Moment hierarchy for the spin-1/2 anisotropic XY model in a field on the frustrated bilayer honeycomb lattice, J = (1, 1, 1), η = −0.5, h = 3.5

Spins 1/2 with Pauli matrices X, Y, Z sit on the infinite frustrated bilayer honeycomb lattice. Its 2D cell has four sites (A1 to A4), and A4(−1,0) is A4 shifted by (−1,0) cells. Each cell's 14 bonds form three symmetry classes:
class 1, J₁ = 1: A1–A4, A1–A4(−1,0), A1–A4(0,−1), A2–A3, A2–A3(1,0), A2–A3(0,1) (in a layer, making separate nets)
class 2, J₂ = 1: A1–A3, A2–A4 (rungs, making dimers)
class 3, J₃ = 1: A1–A2, A1–A2(−1,0), A1–A2(0,−1), A3–A4, A3–A4(−1,0), A3–A4(0,−1) (diagonals between the layers, making separate nets)
H = Σ J (XᵢXⱼ + η YᵢYⱼ) − h Σ Zᵢ counts each bond once, with η = −0.5 and h = 3.5. Bound the ground-state energy per site, e.

Bounds and proved ranges are rounded outwards (lower ends down, upper ends up). Gaps and percentages come from the printed numbers.

Let x₁, x₂, x₃ be the means of ⟨XX⟩ over each class, y₁, y₂, y₃ those of ⟨YY⟩ over each class and m that of ⟨Z⟩ over the sites. Then e = 1.5 x₁ + 0.5 x₂ + 1.5 x₃ − 0.75 y₁ − 0.25 y₂ − 0.75 y₃ − 3.5 m. Squares give a first bound. Products are symmetrized, so that anticommuting strings cancel, and a string outside H is bounded by ±1.
Call A1 site 0 and A4, A4(−1,0), A4(0,−1), A3, A2, A2(−1,0), A2(0,−1) sites 1 to 7, with T₁ = X₀X₁+X₀X₂+X₀X₃, T₂ = X₀X₄, T₃ = X₀X₅+X₀X₆+X₀X₇, T₄ = Y₀Y₁+Y₀Y₂+Y₀Y₃, T₅ = Y₀Y₄, T₆ = Y₀Y₅+Y₀Y₆+Y₀Y₇ and T₇ = Z₀. For V = −1.33 − 0.13 T₁ − 0.12 T₂ − 0.13 T₃ + 0.08 T₄ + 0.07 T₅ + 0.08 T₆ + T₇,
  0 ≤ V² = 1.7689 + 0.3458 T₁ + 0.3192 T₂ + 0.3458 T₃ − 0.2128 T₄ − 0.1862 T₅ − 0.2128 T₆ − 2.66 T₇ + 0.0169 T₁² + 0.0312 T₁T₂ + 0.0338 T₁T₃ − 0.0208 T₁T₄ − 0.0182 T₁T₅ − 0.0208 T₁T₆ − 0.26 T₁T₇ + 0.0144 T₂² + 0.0312 T₂T₃ − 0.0192 T₂T₄ − 0.0168 T₂T₅ − 0.0192 T₂T₆ − 0.24 T₂T₇ + 0.0169 T₃² − 0.0208 T₃T₄ − 0.0182 T₃T₅ − 0.0208 T₃T₆ − 0.26 T₃T₇ + 0.0064 T₄² + 0.0112 T₄T₅ + 0.0128 T₄T₆ + 0.16 T₄T₇ + 0.0049 T₅² + 0.0112 T₅T₆ + 0.14 T₅T₇ + 0.0064 T₆² + 0.16 T₆T₇ + T₇².
On average T₁ = 3x₁, T₂ = x₂, T₃ = 3x₃, T₄ = 3y₁, T₅ = y₂, T₆ = 3y₃, T₇ = m, T₁² ≤ 9, T₁T₂ = 3x₃, T₁T₃ ≤ 6 + 3x₂, T₁T₄ ≥ −3, T₁T₅ = 0, T₁T₆ = 0, T₁T₇ = 0, T₂² = 1, T₂T₃ = 3x₁, T₂T₄ = 0, T₂T₅ ≥ −1, T₂T₆ = 0, T₂T₇ = 0, T₃² ≤ 9, T₃T₄ = 0, T₃T₅ = 0, T₃T₆ ≥ −3, T₃T₇ = 0, T₄² ≤ 9, T₄T₅ = 3y₃, T₄T₆ ≤ 6 + 3y₂, T₄T₇ = 0, T₅² = 1, T₅T₆ = 3y₁, T₅T₇ = 0, T₆² ≤ 9, T₆T₇ = 0 and T₇² = 1, so 1.131 x₁ + 0.4206 x₂ + 1.131 x₃ − 0.6048 y₁ − 0.1478 y₂ − 0.6048 y₃ − 2.66 m ≥ −3.6288.
Multiplying by 1.24 gives e ≥ −4.49972 + R, with the remainder R = 0.09756 x₁ − 0.02155 x₂ + 0.09756 x₃ − 0.00005 y₁ − 0.06673 y₂ − 0.00005 y₃ − 0.2016 m (rounded away from zero). Since x₁ ≥ −1, x₂ ≤ 1, x₃ ≥ −1, y₁ ≤ 1, y₂ ≤ 1, y₃ ≤ 1 and m ≤ 1, R ≥ −0.4851. So e ≥ −4.9849.

Any state bounds e from above. These repeat a unit along the given cell vectors, perhaps with commuting or disjoint gates on top, so that interval arithmetic can evaluate them on the infinite lattice.
optimized unit | repeated by | e ≤
four unentangled spins | (1,0) (0,1) | −3.725 + 10⁻⁶
four spins with 14 commuting gates exp(−iθSᶻSᶻ), one a bond, in local axes | (1,0) (0,1) | −3.9504
one 16-site cluster | (2,−2) (1,1) | −3.8826
one 12-site cluster joined by three 4-site gates | (1,1) (1,−2) | −3.9752

The matrix ⟨P†Q⟩ over any list of operators is positive semidefinite in every state. A ground state averaged over symmetries keeps its energy, so entries can be equated under translations and 24 point operations, and many vanish or coincide by spin symmetries and time reversal. Optimizing over the remaining entries, or moments, is a semidefinite program, whose dual certificate is verified in interval arithmetic. The list is centred on A1, with 1 included, and reach is the sum of an operator's sites' distances from the centre, in bonds. For example, with A1, A4, A3, A2 as sites 0 to 3, the matrix's real part includes
P \ Q | X₀ | X₁ | X₂ | iZ₀Y₂ | iZ₀Y₃
X₀ | 1 | x₁ | x₂ | y₂ | y₃
X₁ | x₁ | 1 | x₃ | 0 | 0
X₂ | x₂ | x₃ | 1 | −⟨Z₀Z₂⟩ | 0
iZ₀Y₂ | y₂ | 0 | −⟨Z₀Z₂⟩ | 1 | y₁
iZ₀Y₃ | y₃ | 0 | 0 | y₁ | 1

rung | operators added (how many) | moments | e ≥ | relative gap to −3.9752 | seconds
1 | X, Y, Z to reach 1 (24); H's own bond strings to reach 1 (14) | 30 | −4.1264 | 3.8% | <0.1
2 | X, Y, Z to reach 2 (60); H's own bond strings to reach 3 (80) | 248 | −4.0909 | 2.9% | 0.1
3 | other Pauli strings on bonds to reach 2 (112) | 425 | −4.0265 | 1.3% | 0.5
4 | products of spins two steps apart to reach 2 (216) | 1296 | −4.0183 | 1.1% | 3
5 | X, Y, Z to reach 6 (384); H's own bond strings to reach 4 (92); products of spins two steps apart to reach 3 (324) | 3156 | −3.9947 | 0.49% | 21

Starting from rung 4's −4.0183, each group of operators is either dropped or extended by one shell, and the extensions' gains were used to choose rung 5:
operators | e ≥ if dropped | next reach (how many) | moments | e ≥ if extended
X, Y, Z | −4.0226 | 3 (114) | 1596 | −4.0046
H's own bond strings | −4.0217 | 4 (92) | 1411 | −4.0183
other Pauli strings on bonds | −4.0265 | 3 (280) | 2225 | −4.0155
products of spins two steps apart | −4.0265 | 3 (324) | 1398 | −4.0175
Of the extensions that were run, that of X, Y, Z gains most, 0.0137 or 32% of that rung's gap.

Rung 5 raises the −4.9849 worked out above to −3.9947, with a separate certificate that isn't printed. So −3.9947 ≤ e ≤ −3.9752, which is 0.2502 to 0.2697 below the unentangled state's −3.725. Diagonalizing 16 sites with periods (2,−2) (1,1) gives an uncertified −4.0328, which the lower bound rules out for the infinite lattice. Minimizing and maximizing a mean under rung 4 and e ≤ −3.9752 bounds it too.
symmetry-averaged mean | rung 5, uncertified | best trial state | proved range
x₁ | −0.275 | −0.248 | −0.492 to −0.128
x₂ | 0.116 | 0.084 | −0.110 to 0.401
x₃ | −0.275 | −0.248 | not run
y₁ | 0.179 | 0.178 | not run
y₂ | 0.186 | 0.190 | not run
y₃ | 0.179 | 0.178 | not run
m | 0.832 | 0.845 | 0.696 to 0.921
XX on A1–A1(1,0) (2 steps) | 0.173 | not run | 0.024 to 0.438
XX on A1–A3(1,0) (2 steps) | 0.173 | not run | 0.023 to 0.438
XX on A1–A4(1,−1) (3 steps) | −0.159 | not run | −0.465 to 0.036
XX on A1–A2(1,−1) (3 steps) | −0.159 | not run | not run
XX on A1–A1(1,1) (4 steps) | 0.140 | not run | not run

At other values of h, rung 4 and a state with commuting gates, its repeating unit and angles chosen afresh for each row, give these bounds, beside some of the rung's uncertified means:
h | e ≥ | e ≤ | relative gap | m | XX on A1–A1(1,0)
0.5 | −2.5987 | −2.5868 | 0.46% | 0.11 | 0.93
1.5 | −2.8267 | −2.8069 | 0.71% | 0.35 | 0.81
2.5 | −3.2973 | −3.2552 | 1.3% | 0.60 | 0.55
4.5 | −4.8964 | −4.8624 | 0.70% | 0.91 | 0.08
5.5 | −5.8264 | −5.8081 | 0.32% | 0.94 | 0.05
7.5 | −7.7436 | −7.7363 | 0.094% | 0.97 | 0.02